CO₄³⁷⁺ as a twisted bow tie: a lower bound from the local energy of a combination of Slater functions

An electron moves around these fixed nuclei, with positions (x, y, z) in bohr:
  1: charge 6 at (0, 0, 0)
  2: charge 8 at (0.08, 0, 0.174)
  3: charge 8 at (−0.08, 0, 0.174)
  4: charge 8 at (0, 0.08, −0.174)
  5: charge 8 at (0, −0.08, −0.174)
E is the ground-state energy. In atomic units, without the constant repulsion between the nuclei, H = −∇²/2 + V, where V is the sum over the nuclei of −(charge)/(distance from the nucleus). Write Δ for ∇².
A variational calculation with many Gaussians gives E ≈ −180.1 (computed). The task is to prove a lower bound without a basis set.

Terms that are alike share a coefficient, and are written as sums:
  Σ is over all the nuclei
  Σ_A is over nucleus 1
  Σ_B is over nuclei 2, 3, 4 and 5
  Σ_K is over the pairs (2, 3) and (4, 5), 0.16 apart
  Σ_L is over the pairs (1, 2), (1, 3), (1, 4) and (1, 5), 0.19 apart
Inside a sum, a is the electron's distance from the first nucleus and b from the second. So |∇a| = 1 and Δa = 2/a, and c = ∇a·∇b is the cosine of the angle between the directions to the two nuclei. Also r² = x² + y² + z².

For a positive function P, which may have cusps but no kink across a surface, the local energy of φ = P is
  W = Hφ/φ = V − ΔP/(2P).
For any state ψ, integration by parts gives ⟨ψ|H − W|ψ⟩ = ∫|∇ψ − ψ∇φ/φ|²/2 ≥ 0, so E ≥ inf W (Barta's inequality). If P is a linear combination of fixed functions, W ≥ a given bound is one linear constraint on the coefficients for each point, so the best bound comes from linear programs, and needs no integrals. Only a few constraints are active. Adding a multiple of f to P changes W at the rate ((V − W)f − Δf/2)/P. The sum of these rates, weighted by the active constraints' Lagrange multipliers, is the rate at which the best bound starts to change, so it gives the coefficient's sign. The exception is an f that outgrows P far away, as a negative coefficient would then make P negative. Limits are for ε → 0⁺. Where W diverges, the constraint is that its leading coefficient is not negative, and the rates are those of that coefficient. The rates use the printed coefficients. Multipliers and optimized values are only computed. The multipliers add up to 1, apart from those where W diverges, and negligible ones are left out. “Proved” means that P > 0 and W ≥ the bound were verified for all configurations by interval arithmetic on boxes, with 1/r as a coordinate far away, and with each pole bounded through its coefficient. Proved bounds are rounded down, and the gaps and their percentages come from the bounds and E as printed.

Far away, W tends to −k²/2 if P falls off as exp(−kr), so the bound can only approach E if k ≤ √(−2E) ≈ 19.0. Start with equal orbitals on all the nuclei, P = Σ(exp(−17a)). At a nucleus, W has a pole with coefficient 17/P minus the charge. For one nucleus of each kind:
  nucleus 1: P ≈ 1.154, coefficient 8.731
  nucleus 2: P ≈ 1.108, coefficient 7.343
No pole is negative, and E ≥ −250 is proved, which leaves a gap of 70 to the computed E. W is lowest at (0, 0, −0.11), 0.10 from nuclei 4 and 5, which is constraint (1).

Each new term comes from a scan of simple ones, with exponents and constants sized from the variational calculation. Every candidate in turn is added, with all the coefficients roughly optimized, and is set aside if that fails or makes them very large. One of the rest is picked by how close its bound comes to the computed E, with a penalty for a long formula. The other candidates shown are sampled afterwards, favouring those that gain, but leaving out any that beat it or nearly tie. Pairs of the candidates shown are tried too, though some may be skipped. A pair is kept only if it looks clearly better than those tried that include the term picked and have no tiny coefficient. The search also tries dropping a term that it added earlier. These tries are reported only when they are adopted.

Round 1. About 70 candidates are tried for a term βf, including these:
  f = Σ_A(a exp(−60a)), Δf = Σ_A((2/a − 240 + 3600a) exp(−60a)).
  f = Σ_B(a² exp(−30a)), Δf = Σ_B((6 − 180a + 900a²) exp(−30a)).
  f = Σ_L(exp(−8.5a − 8.5b)), Δf = Σ_L((−17/a − 17/b + 144.5(1 + c)) exp(−8.5a − 8.5b)).
  f = Σ_K((a − b)² exp(−8.5a − 8.5b)), Δf = Σ_K((4(a − b)/a − 17(a − b)²/a − 4(a − b)/b − 17(a − b)²/b + 4(1 − c) + 144.5(1 + c)(a − b)²) exp(−8.5a − 8.5b)).
  f = Σ_L((b − a) exp(−17b)), Δf = Σ_L((−2/a + 2/b − 68 + 34a/b − 289a + 289b + 34c) exp(−17b)).
With all the coefficients optimized again:
  f | rate at (1) | best β | bound
  Σ_A(a exp(−60a)) | −0.23 | −30 | −243
  Σ_B(a² exp(−30a)) | 0.23 | 110 | −234
  Σ_L(exp(−8.5a − 8.5b)) | 69 | 2.1 | −218
  Σ_K((a − b)² exp(−8.5a − 8.5b)) | −0.83 | −50 | −229
  Σ_L((b − a) exp(−17b)) | 18 | 3.0 | −215
Some of their pairs, including the one that looked best, as βf + γg:
  f | g | best β, γ | bound
  Σ_K((a − b)² exp(−8.5a − 8.5b)) | Σ_L((b − a) exp(−17b)) | 5.9, 3.2 | −215
  Σ_L(exp(−8.5a − 8.5b)) | Σ_L((b − a) exp(−17b)) | 0.62, 2.8 | −208
  Σ_L(exp(−8.5a − 8.5b)) | Σ_K((a − b)² exp(−8.5a − 8.5b)) | 4.8, −43 | −200
  Σ_A(a exp(−60a)) | Σ_B(a² exp(−30a)) | −27, 77 | −229
Keep Σ_L(exp(−8.5a − 8.5b)) and Σ_K((a − b)² exp(−8.5a − 8.5b)), so that P = Σ(exp(−17a)) + β Σ_L(exp(−8.5a − 8.5b)) + γ Σ_K((a − b)² exp(−8.5a − 8.5b)).
With γ = −40 and β = 4.8, E ≥ −200 is proved, which leaves a gap of 20.
At the optimum, the active constraints are:
  (1) (0.17, 0, −0.03), 0.17 from nucleus 1: multiplier 0.85
  (2) (0, 0.06, −0.23), 0.059 from nucleus 4: multiplier 0.15

Round 2. About 70 candidates are tried for a term δf, including these:
  f = Σ_K(ab exp(−15a − 15b)), Δf = Σ_K((2a/b + 2b/a − 30a(2 + c) − 30b(2 + c) + 2c + 450ab(1 + c)) exp(−15a − 15b)).
  f = exp(−30√(0.02 + r²)), Δf = (900r²/(0.02 + r²) + 30r²/((0.02 + r²)√(0.02 + r²)) − 90/√(0.02 + r²)) exp(−30√(0.02 + r²)).
  f = Σ_L((a² − b²) exp(−30a)), Δf = Σ_L((−180a + 60b²/a + 900a² − 900b² + 120bc) exp(−30a)).
  f = Σ_L((b² − a²) exp(−30b)), Δf = Σ_L((60a²/b − 180b − 900a² + 120ac + 900b²) exp(−30b)).
  f = Σ_B(exp(−60a)), Δf = Σ_B((3600 − 120/a) exp(−60a)).
  f = Σ_L(exp(−17a − 8.5b)), Δf = Σ_L((−34/a − 17/b + 361.25 + 289c) exp(−17a − 8.5b)).
  f = Σ_B(a² exp(−30a)).
With all the coefficients optimized again:
  f | rates at (1), (2) | weighted sum | best δ | bound
  Σ_K(ab exp(−15a − 15b)) | −0.0074, 0.038 | −0.00059 | no gain (meaning under about 1% of what is left to gain)
  exp(−30√(0.02 + r²)) | −0.14, −0.065 | −0.13 | −22 | −198.0
  Σ_L((a² − b²) exp(−30a)) | 0.31, 0.044 | 0.27 | 5.4 | −198.5
  Σ_L((b² − a²) exp(−30b)) | 0.0039, −1.3 | −0.19 | −3.9 | −199.6
  Σ_B(exp(−60a)) | −0.0068, −24 | −3.6 | no gain
  Σ_L(exp(−17a − 8.5b)) | −4.0, −2.7 | −3.8 | −1.6 | −190.2
  Σ_B(a² exp(−30a)) | −0.021, 0.087 | −0.0048 | no gain
Keep Σ_L(exp(−17a − 8.5b)), so that P = Σ(exp(−17a)) + β Σ_L(exp(−8.5a − 8.5b)) + γ Σ_K((a − b)² exp(−8.5a − 8.5b)) + δ Σ_L(exp(−17a − 8.5b)).
With δ = −1.6, γ = −70 and β = 2, E ≥ −190.4 is proved, which leaves a gap of 10.

Round 3. So far k = 17. Try other values in P = Σ(exp(−ka)) + β Σ_L(exp(−0.5ka − 0.5kb)) + γ Σ_K((a − b)² exp(−0.5ka − 0.5kb)) + δ Σ_L(exp(−ka − 0.5kb)), optimizing the coefficients for each:
  k = 13: −204.4
  k = 15: −188.9
  k = 16: −184.0
  k = 17: −190.2
  k = 18: −200.8
Keep k = 16, so that P = Σ(exp(−16a)) + β Σ_L(exp(−8a − 8b)) + γ Σ_K((a − b)² exp(−8a − 8b)) + δ Σ_L(exp(−16a − 8b)).
With δ = −1.52, γ = −44 and β = 2.5, E ≥ −184.1 is proved, which leaves a gap of 4.0.
At the optimum, the active constraints are:
  (1) (0.076, 0.072, −0.141), 0.083 from nucleus 4: multiplier 1
  (2) (ε, 0, 0), on nucleus 1: the coefficient of 1/ε in W, multiplier 1.1

Round 4. About 70 candidates are tried for a term ηf, including these:
  f = exp(−30√(0.05 + r²)), Δf = (900r²/(0.05 + r²) + 30r²/((0.05 + r²)√(0.05 + r²)) − 90/√(0.05 + r²)) exp(−30√(0.05 + r²)).
  f = Σ_B(exp(−16a)/(0.1 + a)), Δf = Σ_B((−32/(a(0.1 + a)) + 256/(0.1 + a) − 2/(a(0.1 + a)²) + 32/(0.1 + a)² + 2/(0.1 + a)³) exp(−16a)).
  f = Σ_B(exp(−16a)/(0.3 + a)), Δf = Σ_B((−32/(a(0.3 + a)) + 256/(0.3 + a) − 2/(a(0.3 + a)²) + 32/(0.3 + a)² + 2/(0.3 + a)³) exp(−16a)).
  f = Σ_K(ab exp(−8a − 8b)), Δf = Σ_K((2a/b + 2b/a − 16a(2 + c) − 16b(2 + c) + 2c + 128ab(1 + c)) exp(−8a − 8b)). It outgrows P far away, so η ≥ 0.
  f = Σ_A(exp(−30a)), Δf = Σ_A((900 − 60/a) exp(−30a)).
  f = Σ_B(a exp(−60a)), Δf = Σ_B((2/a − 240 + 3600a) exp(−60a)).
  f = Σ_L(b exp(−16a)), Δf = Σ_L((2/b − 32b/a + 256b − 32c) exp(−16a)). It outgrows P far away, so η ≥ 0.
With all the coefficients optimized again:
  f | rates at (1), (2) | weighted sum | best η | bound
  exp(−30√(0.05 + r²)) | −0.018, −0.0036 | −0.022 | −26 | −183.6
  Σ_B(exp(−16a)/(0.1 + a)) | −87, −1.9 | −89 | −0.011 | −183.1
  Σ_B(exp(−16a)/(0.3 + a)) | −13, −1.1 | −14 | −0.038 | −183.7
  Σ_K(ab exp(−8a − 8b)) | −0.014, −0.010 | −0.025 | no gain
  Σ_A(exp(−30a)) | −2.0, 12 | 11 | 0.037 | −183.8
  Σ_B(a exp(−60a)) | −0.38, −0.000023 | −0.38 | −1.6 | −183.4
  Σ_L(b exp(−16a)) | −4.34, 3.75 | −0.22 | no gain
Keep Σ_B(exp(−16a)/(0.1 + a)), so that P = Σ(exp(−16a)) + β Σ_L(exp(−8a − 8b)) + γ Σ_K((a − b)² exp(−8a − 8b)) + δ Σ_L(exp(−16a − 8b)) + η Σ_B(exp(−16a)/(0.1 + a)).
With η = −0.011, δ = −1.53, γ = −39 and β = 2.5, E ≥ −183.2 is proved, which leaves a gap of 3.1.

Round 5. About 60 candidates are tried for a term ζf, including these:
  f = Σ_A(exp(−60a)), Δf = Σ_A((3600 − 120/a) exp(−60a)).
  f = Σ_L((b − a) exp(−16b)), Δf = Σ_L((−2/a + 2/b − 64 + 32a/b − 256a + 256b + 32c) exp(−16b)).
  f = Σ_B(a² exp(−16a)), Δf = Σ_B((6 − 96a + 256a²) exp(−16a)). It outgrows P far away, so ζ ≥ 0.
  f = exp(−30√(0.02 + r²)).
With all the coefficients optimized again:
  f | best ζ | bound
  Σ_A(exp(−60a)) | 0.0085 | −182.94
  Σ_L((b − a) exp(−16b)) | no gain
  Σ_B(a² exp(−16a)) | no gain
  exp(−30√(0.02 + r²)) | −3.2 | −182.85
Keep exp(−30√(0.02 + r²)), so that P = Σ(exp(−16a)) + β Σ_L(exp(−8a − 8b)) + γ Σ_K((a − b)² exp(−8a − 8b)) + δ Σ_L(exp(−16a − 8b)) + η Σ_B(exp(−16a)/(0.1 + a)) + ζ exp(−30√(0.02 + r²)).
With ζ = −3, η = −0.012, δ = −1.52, γ = −37 and β = 2.62, E ≥ −182.9 is proved, which leaves a gap of 2.8.
At the optimum, the active constraints are:
  (1) (0.065, 0.061, −0.171), 0.068 from nucleus 4: multiplier 0.67
  (2) (0, 0, −0.07), 0.070 from nucleus 1: multiplier 0.24
  (3) (0.13, 0, −0.05), 0.14 from nucleus 1: multiplier 0.09
  (4) (ε, 0.08, −0.174), on nucleus 4: the coefficient of 1/ε in W, multiplier 0.52

Round 6. About 60 candidates are tried for a term κf, including these:
  f = Σ_K(exp(−3.2a − 12.8b) + exp(−12.8a − 3.2b)), Δf = Σ_K((−6.4/a − 25.6/b + 10.24(17 + 8c)) exp(−3.2a − 12.8b) + (−25.6/a − 6.4/b + 10.24(17 + 8c)) exp(−12.8a − 3.2b)).
  f = Σ_K((a − b) exp(−16a) + (b − a) exp(−16b)), Δf = Σ_K((2/a − 2/b − 64 + 32b/a + 256a − 256b + 32c) exp(−16a) + (−2/a + 2/b − 64 + 32a/b − 256a + 256b + 32c) exp(−16b)).
  f = Σ_L((a + b)² exp(−8a − 8b)), Δf = Σ_L((4(a + b)/a − 16(a + b)²/a + 4(a + b)/b − 16(a + b)²/b + 4(1 + c) − 64(1 + c)(a + b) + 128(1 + c)(a + b)²) exp(−8a − 8b)). It outgrows P far away, so κ ≥ 0.
  f = Σ_K(exp(−8a − 8b)), Δf = Σ_K((−16/a − 16/b + 128 + 128c) exp(−8a − 8b)).
  f = exp(−30√(0.05 + r²)).
With all the coefficients optimized again:
  f | rates at (1), (2), (3), (4) | weighted sum | best κ | bound
  Σ_K(exp(−3.2a − 12.8b) + exp(−12.8a − 3.2b)) | 12, −13, −7.3, 1.5 | 5.0 | 0.062 | −182.68
  Σ_K((a − b) exp(−16a) + (b − a) exp(−16b)) | 1.9, 2.0, 0.87, −1.6 | 1.0 | 0.82 | −182.38
  Σ_L((a + b)² exp(−8a − 8b)) | −0.79, −1.5, 1.6, −0.14 | −0.82 | no gain
  Σ_K(exp(−8a − 8b)) | 6.1, −5.2, −3.0, −0.021 | 2.6 | 0.13 | −182.67
  exp(−30√(0.05 + r²)) | −0.020, 0.034, 0.015, −0.00082 | −0.0043 | −14 | −182.81
Keep Σ_K((a − b) exp(−16a) + (b − a) exp(−16b)), so that P = Σ(exp(−16a)) + β Σ_L(exp(−8a − 8b)) + γ Σ_K((a − b)² exp(−8a − 8b)) + δ Σ_L(exp(−16a − 8b)) + η Σ_B(exp(−16a)/(0.1 + a)) + ζ exp(−30√(0.02 + r²)) + κ Σ_K((a − b) exp(−16a) + (b − a) exp(−16b)).
With κ = 0.8, ζ = −4, η = −0.006, δ = −1.63, γ = −26 and β = 2.89, E ≥ −182.5 is proved, which leaves a gap of 2.4.

In all, P = Σ(exp(−16a)) + 2.89 Σ_L(exp(−8a − 8b)) − 26 Σ_K((a − b)² exp(−8a − 8b)) − 1.63 Σ_L(exp(−16a − 8b)) − 0.006 Σ_B(exp(−16a)/(0.1 + a)) − 4 exp(−30√(0.02 + r²)) + 0.8 Σ_K((a − b) exp(−16a) + (b − a) exp(−16b))
gives E ≥ −182.5. The gap is 1.3% of the binding energy, −E.